Quantum energy of scalar vibrations on the honeycomb lattice at T = 1/4

The infinite honeycomb lattice has sites A and B in each cell (r₁,r₂). The bonds are A–B, A–B(−1,0), A–B(0,−1) and their translates, where a bare letter means cell 0. Each site has one displacement u, with mass 2 on A and 1 on B and a pinning energy (1/2)u². Bonds have energy ½κ(u − u′)², with κ = 1 on every bond. With ħ and Boltzmann's constant 1, bound W, the excess of the quantum over the classical mean energy per mode.

Bounds are rounded outwards (lower ones down, upper ones up), and the gaps between them come from the printed numbers.

W is the mean of g = T(y coth y − 1), y = 2√x, over the eigenvalues x = ω² of D, the matrix of force constants with each row divided by the mass of its site. As a sum of 2Tx/(x + ν²) over Matsubara frequencies ν, g(x) has derivatives of alternating sign. The absolute entries of D map the site weights (1, 2) to (5, 11), at most 11/2 times as much, so x ≤ 11/2, and pinning gives x ≥ 1/2.

Site A has three springs to mass 1, so Dᵢᵢ = 2 and (D²)ᵢᵢ = 2² + 3×1/2 = 11/2.
Site B has three springs to mass 2, so Dᵢᵢ = 4 and (D²)ᵢᵢ = 4² + 3×1/2 = 35/2.

For k = 0, 1, …, the moments mₖ = ⟨xᵏ⟩ begin 1, 3, 23/2, 99/2, 895/4, 4137/4, 38729/8, 182913/8. The means of (11/2 − x)xᵏ begin 5/2, 5, 55/4, 97/2, 1571/8, 3389/4. Those of (x − 1/2)xᵏ begin 5/2, 10, 175/4, 199, 7379/8, 4324, and with both factors 15/4, 45/4, 333/8, 1377/8.

A Gauss, Radau or Lobatto rule replaces the spectrum by a few weighted nodes with the same moments up to order K, fixing none, one or both ends of x's range as nodes. The others are the roots of a polynomial that is orthogonal under the weight which vanishes at those ends. The rule integrates a Hermite interpolant of g, whose remainder has one sign, so rules with a node at 1/2 give lower bounds and the others upper bounds.
K = 1: Lobatto gives (1/2) g(1/2) + (1/2) g(11/2) ≈ 0.074 + 0.461, so W ≥ 0.535.
   Gauss gives g(3), so W ≤ 0.618.
K = 2: Radau gives (2/7) g(1/2) + (5/7) g(4) ≈ 0.042 + 0.536, so W ≥ 0.578.
   Radau gives (5/7) g(2) + (2/7) g(11/2) ≈ 0.330 + 0.264, so W ≤ 0.594.
K = 3: Lobatto gives (1/5) g(1/2) + (3/5) g(3) + (1/5) g(11/2) ≈ 0.02959 + 0.37063 + 0.18456, so W ≥ 0.5847.
   Gauss, from the roots of 2x² − 12x + 13, gives 0.5000 g((6 − √10)/2) + 0.5000 g((6 + √10)/2) ≈ 0.177911 + 0.410295, so W ≤ 0.5883.
K = 4: Radau, from the roots of 10x² − 64x + 81, gives (8/103) g(1/2) + 0.45785 g((32 − √214)/10) + 0.46448 g((32 + √214)/10) ≈ 0.01149 + 0.19037 + 0.38555, so W ≥ 0.58741.
   Radau, from the roots of 10x² − 56x + 57, gives 0.464483 g((28 − √214)/10) + 0.45785 g((28 + √214)/10) + (8/103) g(11/2) ≈ 0.15775 + 0.35844 + 0.07167, so W ≤ 0.58786.
K = 5: Lobatto, from the roots of 10x² − 60x + 69, gives (4/83) g(1/2) + 0.4518 g((30 − √210)/10) + 0.4518 g((30 + √210)/10) + (4/83) g(11/2) ≈ 0.00713 + 0.17226 + 0.36375 + 0.04447, so W ≥ 0.58761.
   Gauss, from the roots of 10x³ − 90x² + 239x − 177, gives 0.403226 g((30 − √310)/10) + (6/31) g(3) + 0.403226 g((30 + √310)/10) ≈ 0.12893 + 0.11956 + 0.33924, so W ≤ 0.58773.
K = 6: Radau, from the roots of 210x³ − 2180x² + 6875x − 6066, gives 0.03686 g(1/2) + 0.44126 g(1.4719) + 0.2530631 g(3.987734) + 0.268816 g(4.92133) ≈ 0.005454 + 0.161569 + 0.189581 + 0.231051, so W ≥ 0.587655.
   Radau, from the roots of 210x³ − 1600x² + 3395x − 2064, gives 0.268816 g(1.07867) + 0.25306 g(2.0123) + 0.441263 g(4.52811) + 0.0368576 g(11/2) ≈ 0.076843 + 0.117462 + 0.359363 + 0.034012, so W ≤ 0.587680.

Gaps are relative to the last row's midpoint, W ≈ 0.588.
K | W ≥ | W ≤ | gap/W
6 | 0.587655 | 0.587680 | 0.0043%
7 | 0.5876642 | 0.5876702 | 0.0010%
8 | 0.58766880 | 0.58766958 | 0.00013%
9 | 0.58766916 | 0.58766935 | 3.2×10⁻⁵%
These rules and 20 exact moments took 0.03 s. The Wigner–Kirkwood series begins 1 − 46/45 + 176/105 − 2864/945 ≈ −1.377, with growing terms. Over a range of T, K = 8 gives:
T | W ≥ | W ≤
1 | 0.235499 | 0.235500
1/2 | 0.408434 | 0.408435
1/4 | 0.587668 | 0.587670
1/8 | 0.706786 | 0.706804
1/16 | 0.769193 | 0.769221

The derivatives of √x and ln x alternate too, so the K = 9 rules put the zero-point energy per mode at 0.831704 ≤ ⟨ω⟩/2 ≤ 0.831716. Applied to T ln(2 sinh y), which includes the classical T ln(ω/T), they give the whole free energy per mode, 0.830348 ≤ f ≤ 0.830371.